Order of two Bloch levels at k = (1/2, 0, 0) in a monoclinic lattice with space group P2₁/c

A particle in the infinite continuum has H = −∇² + V, with

V = −0.4 C₁ − 0.4 C₂ − 0.4 C₃
C₁ = cos x
C₂ = sin x sin y
C₃ = cos y cos z

The coordinates are the phases bᵢ·r of the cell's reciprocal basis, so ∇² = ∂x² + 0.5∂x∂z + 1.25∂y² + 1.5∂z², with energies in units of ħ²b₁²/2m. Reciprocal vectors G = (h, j, l) have integer entries, and |G|² = h² + 0.5hl + 1.25j² + 1.5l².

At Bloch vector k = (1/2, 0, 0), sector A is even under (x, y, z) → (x, −y + π, z + π), and odd under (−x, −y, −z). Sector B is even under (−x, −y, −z) and (x, −y + π, z + π). Bound their lowest levels, E_A and E_B, and Δ = E_B − E_A.

Bounds are rounded outwards (lower ones down, upper ones up). Percentages, and bounds on Δ for this V, come from the printed numbers.

Term by term V ≥ −(0.4×1 + 0.4×1 + 0.4×1) = −1.2, and subdividing the cell proves V ≥ v = −0.801.

Sector A has symmetrized waves of kinetic energy 0.25, 1.5, 2.25, …, of which ten are needed.

function | kinetic energy t | mean square
f₁ = sin(x/2) | 0.25 | 1/2
f₂ = cos(x/2) sin y | 1.5 | 1/4
f₃ = sin(3x/2) | 2.25 | 1/2
f₄ = sin(x/2 − z) cos y | 2.75 | 1/4
f₅ = sin(x/2 + z) cos y | 3.25 | 1/4
f₆ = cos(3x/2) sin y | 3.5 | 1/4
f₇ = sin(3x/2 − z) cos y | 4.25 | 1/4
f₈ = sin(3x/2 + z) cos y | 5.75 | 1/4
f₉ = sin(5x/2) | 6.25 | 1/2
f₁₀ = cos(5x/2) sin y | 7.5 | 1/4

C₁f₁ = −(1/2) f₁ + (1/2) f₃
C₂f₁ = (1/2) f₂ − (1/2) f₆
C₃f₁ = (1/2) f₄ + (1/2) f₅
Vf₁ = 0.2 f₁ − 0.2 f₂ − 0.2 f₃ − 0.2 f₄ − 0.2 f₅ + 0.2 f₆
C₁f₃ = (1/2) f₁ + (1/2) f₉
C₂f₃ = (1/2) f₂ − (1/2) f₁₀
C₃f₃ = (1/2) f₇ + (1/2) f₈
Vf₃ = −0.2 f₁ − 0.2 f₂ − 0.2 f₇ − 0.2 f₈ − 0.2 f₉ + 0.2 f₁₀

So f₁ has energy θ = 0.25 + 0.2 = 0.45, and squared couplings (after normalization) w₂ = 0.2²/2 = 0.02, w₃ = 0.2² = 0.04, w₄ = 0.2²/2 = 0.02, w₅ = 0.2²/2 = 0.02 and w₆ = 0.2²/2 = 0.02. Orthogonal to f₁ and f₃, H ≥ t + v ≥ 1.5 − 0.801 = 0.699. So E = 0.33 is a lower bound if the Schur complement of H − E on f₁ and f₃ is nonnegative. Each other function lowers that by at most the product of its couplings over t + v − E, which leaves 1/2 × [[a, b], [b, c]], with
a = 0.12 − 0.02/0.369 − 0.02/1.619 − 0.02/2.119 − 0.02/2.369 ≥ 0.0355
c = 1.92 − 0.02/0.369 − 0.02/3.119 − 0.02/4.619 − 0.04/5.119 − 0.02/6.369 ≥ 1.8441
|b| = |−0.2 − 0.02/0.369| ≤ 0.2543
As a > 0 and ac ≥ b², E_A ≥ 0.33. From above, f₁ + u f₃ has energy (0.45 − 0.4 u + 2.25 u²)/(1 + u²), and u = 0.11 gives E_A ≤ 0.429.

Sector B starts at t = 0.25, 1.5, 2.25, …, of which ten are needed.

function | t | mean square
g₁ = cos(x/2) | 0.25 | 1/2
g₂ = sin(x/2) sin y | 1.5 | 1/4
g₃ = cos(3x/2) | 2.25 | 1/2
g₄ = cos(x/2 − z) cos y | 2.75 | 1/4
g₅ = cos(x/2 + z) cos y | 3.25 | 1/4
g₆ = sin(3x/2) sin y | 3.5 | 1/4
g₇ = cos(3x/2 − z) cos y | 4.25 | 1/4
g₈ = cos(3x/2 + z) cos y | 5.75 | 1/4
g₉ = cos(5x/2) | 6.25 | 1/2
g₁₀ = sin(5x/2) sin y | 7.5 | 1/4

C₁g₁ = (1/2) g₁ + (1/2) g₃
C₂g₁ = (1/2) g₂ + (1/2) g₆
C₃g₁ = (1/2) g₄ + (1/2) g₅
Vg₁ = −0.2 g₁ − 0.2 g₂ − 0.2 g₃ − 0.2 g₄ − 0.2 g₅ − 0.2 g₆
C₁g₃ = (1/2) g₁ + (1/2) g₉
C₂g₃ = −(1/2) g₂ + (1/2) g₁₀
C₃g₃ = (1/2) g₇ + (1/2) g₈
Vg₃ = −0.2 g₁ + 0.2 g₂ − 0.2 g₇ − 0.2 g₈ − 0.2 g₉ − 0.2 g₁₀

Here θ = 0.25 − 0.2 = 0.05, and w₂ = 0.2²/2 = 0.02, w₃ = 0.2² = 0.04, w₄ = 0.2²/2 = 0.02, w₅ = 0.2²/2 = 0.02 and w₆ = 0.2²/2 = 0.02. Keeping g₁ and g₃, with E = −0.017 below 1.5 − 0.801:
a = 0.067 − 0.02/0.716 − 0.02/1.966 − 0.02/2.466 − 0.02/2.716 ≥ 0.01342
c = 2.267 − 0.02/0.716 − 0.02/3.466 − 0.02/4.966 − 0.04/5.466 − 0.02/6.716 ≥ 2.21897
|b| = |−0.2 + 0.02/0.716| ≤ 0.17207
As a > 0 and ac ≥ b², E_B ≥ −0.017. From above, g₁ + u g₃ has energy (0.05 − 0.4 u + 2.25 u²)/(1 + u²), and u = 0.09 gives E_B ≤ 0.0320.

So far −0.446 ≤ Δ ≤ −0.298, which already puts B lower. Now let P project on a sector's n functions of least kinetic energy, listed above or not. Ritz's upper bound ignores the rest. Schur's lower bound keeps the couplings to them, but lowers V to −0.801 among them. Aronszajn's lowers W = V + 0.801 ≥ 0 to WP(PWP)⁻¹PW, and also bounds the second level, which Temple's inequality needs.

sector | n | Ritz (upper) | Schur | Aronszajn | Temple | (upper − best lower)/splitting | time
A | 1 | 0.45 | 0.32 | 0.34 | 0.06 | 29% | 7 ms
A | 3 | 0.401 | 0.374 | 0.374 | 0.341 | 7.1% | 8 ms
A | 7 | 0.38326 | 0.38268 | 0.38269 | 0.37979 | 0.15% | 7 ms
A | 16 | 0.38289 | 0.38273 | 0.38274 | 0.38179 | 0.039% | 9 ms
A | 36 | 0.38275394 | 0.38275361 | 0.38275362 | 0.38274926 | 8.4×10⁻⁵% | 15 ms
B | 1 | 0.050 | −0.030 | −0.022 | −0.123 | 19% | 13 ms
B | 3 | 0.023 | −0.006 | −0.004 | −0.019 | 7.1% | 15 ms
B | 7 | 0.00082 | 0.00052 | 0.00053 | −0.00025 | 0.076% | 15 ms
B | 16 | 0.00066 | 0.00054 | 0.00055 | 0.00018 | 0.029% | 19 ms
B | 36 | 0.00056071 | 0.00056054 | 0.00056054 | 0.00055934 | 4.4×10⁻⁵% | 30 ms

Hence −0.38219340 ≤ Δ ≤ −0.38219291, and B is lower. Among all the levels at this k (uncertified), E_A is band 2 and E_B is band 1.

First-order perturbation theory gives Δ = −0.4. Second order gives 0.45 − 0.02/1.25 − 0.04/2 − 0.02/2.5 − 0.02/3 − 0.02/3.25 ≈ 0.3932 for A, which is provably too high, by about 2.7% of |Δ|. For B it gives 0.05 − 0.02/1.25 − 0.04/2 − 0.02/2.5 − 0.02/3 − 0.02/3.25 ≈ −0.0068, which is provably too low, by about 1.9% of |Δ|.

By Hellmann–Feynman, ⟨C⟩ is a level's slope in that term's amplitude. The means in the converged states are uncertified, and the last column is proved.

term | mean in f₁ | in state A | in g₁ | in state B | Δ without the term
C₁ | −1/2 | −0.35 | 1/2 | 0.58 | [−0.000001, 0.000001]
C₂ | 0 | 0.15 | 0 | 0.08 | [−0.397, −0.396]
C₃ | 0 | 0.07 | 0 | 0.07 | [−0.382, −0.381]